Can HeH₈⁹⁺ as a centred square prism hold together at any size?

Nucleus 1 (charge 2) is at (0,0,0); nuclei 2–5 (charge 1) are at height z = a, 0.7a from the z axis, at azimuths 0°, 90°, 180° and 270°; nuclei 6–9 (charge 1) are at height z = −a, 0.7a from the z axis, at azimuths 0°, 90°, 180° and 270°. They are held fixed. An electron in ℝ³, at distances r₁, …, r₉ from them, has H = −½Δ − 2/r₁ − 1/r₂ − … − 1/r₉ in atomic units. Does its ground energy E(a), plus the nuclear repulsion, ever fall below He⁺'s −2? If the charges are multiplied by t, below which t* does some size fall under the scaled atom's −2t²?

Bounds are rounded outwards (lower ones down, upper ones up), with coefficients of −1/a² rounded up and sizes after "up to" rounded down. The gap comes from the printed bounds.

The point group D₄h makes the sites within {2–9} equivalent. The repulsion is u/a with u = 8/0.990 + 16/1.22 + 4/1.4 + 4/2 + 8/2.23 + 4/2.44, which with exact distances is between 31.2 and 31.3. So HeH₈⁹⁺ can be bound only where B = a(−2 − E) exceeds u.

Large a. For any vector field F, ‖∇ψ + Fψ‖² ≥ 0 shows that E is above the least value of W = potential + ½div F − ½F². Take F radial, of size Z(1 − r²/(0.49a)²), within 0.49a of each nucleus Z, and zero elsewhere. There the other charges Z′, at distances xa, attract by at most Φ/a + Gr/a², with Φ = Σ Z′/x and G = Σ Z′/(x(x − 0.49)). So W ≥ −Z²/2 − Φ/a − Gr/a² + (Z²r²/2 − 2Zr)/(0.49a)². Minimizing over r leaves −Z²/2 − Φ/a − (2 + 0.2401G/Z)²/(0.4802a²). Outside, W is harmonic, and it jumps up on leaving a sphere, so it is no lower. With exact distances and Φ and G rounded up, E is above the least of these:
site 1: Φ = 8/1.22 ≈ 6.56 and G = 8/(1.22×0.731) ≈ 8.97, giving −2 − 6.56/a − 19.8/a²;
site 2: Φ = 2/0.990 + 2/1.22 + 1/1.4 + 1/2 + 2/2.23 + 1/2.44 ≈ 6.18 and G = 2/(0.990×0.4999) + 2/(1.22×0.731) + 1/(1.4×0.91) + 1/(2×1.51) + 2/(2.23×1.74) + 1/(2.44×1.95) ≈ 8.13, giving −0.5 − 6.18/a − 32.6/a².

Small a. E rises with a (Lieb–Simon) from the united atom's −50, so B ≤ u up to a = 31.2/48 ≥ 0.65. Birman–Schwinger floors carry that on. They keep one shell of Sturmians a site, and overstate the attraction by giving all later shells the next one's strength, 1/2:
E(0.65) ≥ −18.2 covers a ≤ 31.2/16.2, so up to 1.9.
From 1.9 on, the large-a formula gives B ≤ 20.5 ≤ 31.2. So no size of this HeH₈⁹⁺ is bound. It takes one step with one shell (10 ms) and one step with 2 shells (10 ms).

Charges times t, at size a/t, have t² times the energy and t³ times the repulsion, so t* = sup B/u. (Below it the cluster beats one atom and bare nuclei, though it may still break up in other ways.) The floors below use 16 shells, or where starred Neumann bracketing with a sphere around each nucleus. Between rows E rises, and a²E lies above its chord, being a minimum of functions linear in a. That gives a ceiling on B throughout the stretch from the row before. The last column, from Gaussians, is uncertified.
a | E ≥ | B ≤ | B ≤, throughout | B ≈
0.25 | −22.08 | 5.02 | 5.52 | 5.02
0.5 | −14.11 | 6.06 | 6.06 | 6.05
0.75 | −10.56 | 6.42 | 6.42 | 6.42
1 | −8.552 | 6.56 | 6.56 | 6.55
1.25 | −7.273 | 6.60 | 6.61 | 6.59
1.5 | −6.399 | 6.60 | 6.62 | 6.59
2 | −5.300 | 6.60 | 6.68 | 6.57
2.5 | −4.649 | 6.63 | 6.67 | 6.56
3 | −4.224 | 6.68 | 6.70 | 6.56
4 | −3.711 | 6.85 | 6.93 | 6.55
5 | −3.427 | 7.14 | 7.16 | 6.55
6 | −3.259 | 7.56 | 7.56 | 6.55
7.5 | −3.126 | 8.45 | 8.45 | 6.55
10 | −2.853* | 8.53 | 8.86 | 6.55
Beyond 10, the large-a formula gives B ≤ 8.54. At a = 1.25 a Sturmian trial function has E ≤ −7.261, so B reaches 6.57. The ceiling 8.86 comes from 7.5 ≤ a ≤ 10, where B is really about 6.55, so most of the slack there is in the floors. So 6.57/31.3 ≤ t* ≤ 8.86/31.2, or t* is in [0.209, 0.284], a gap of 36% of the lower end.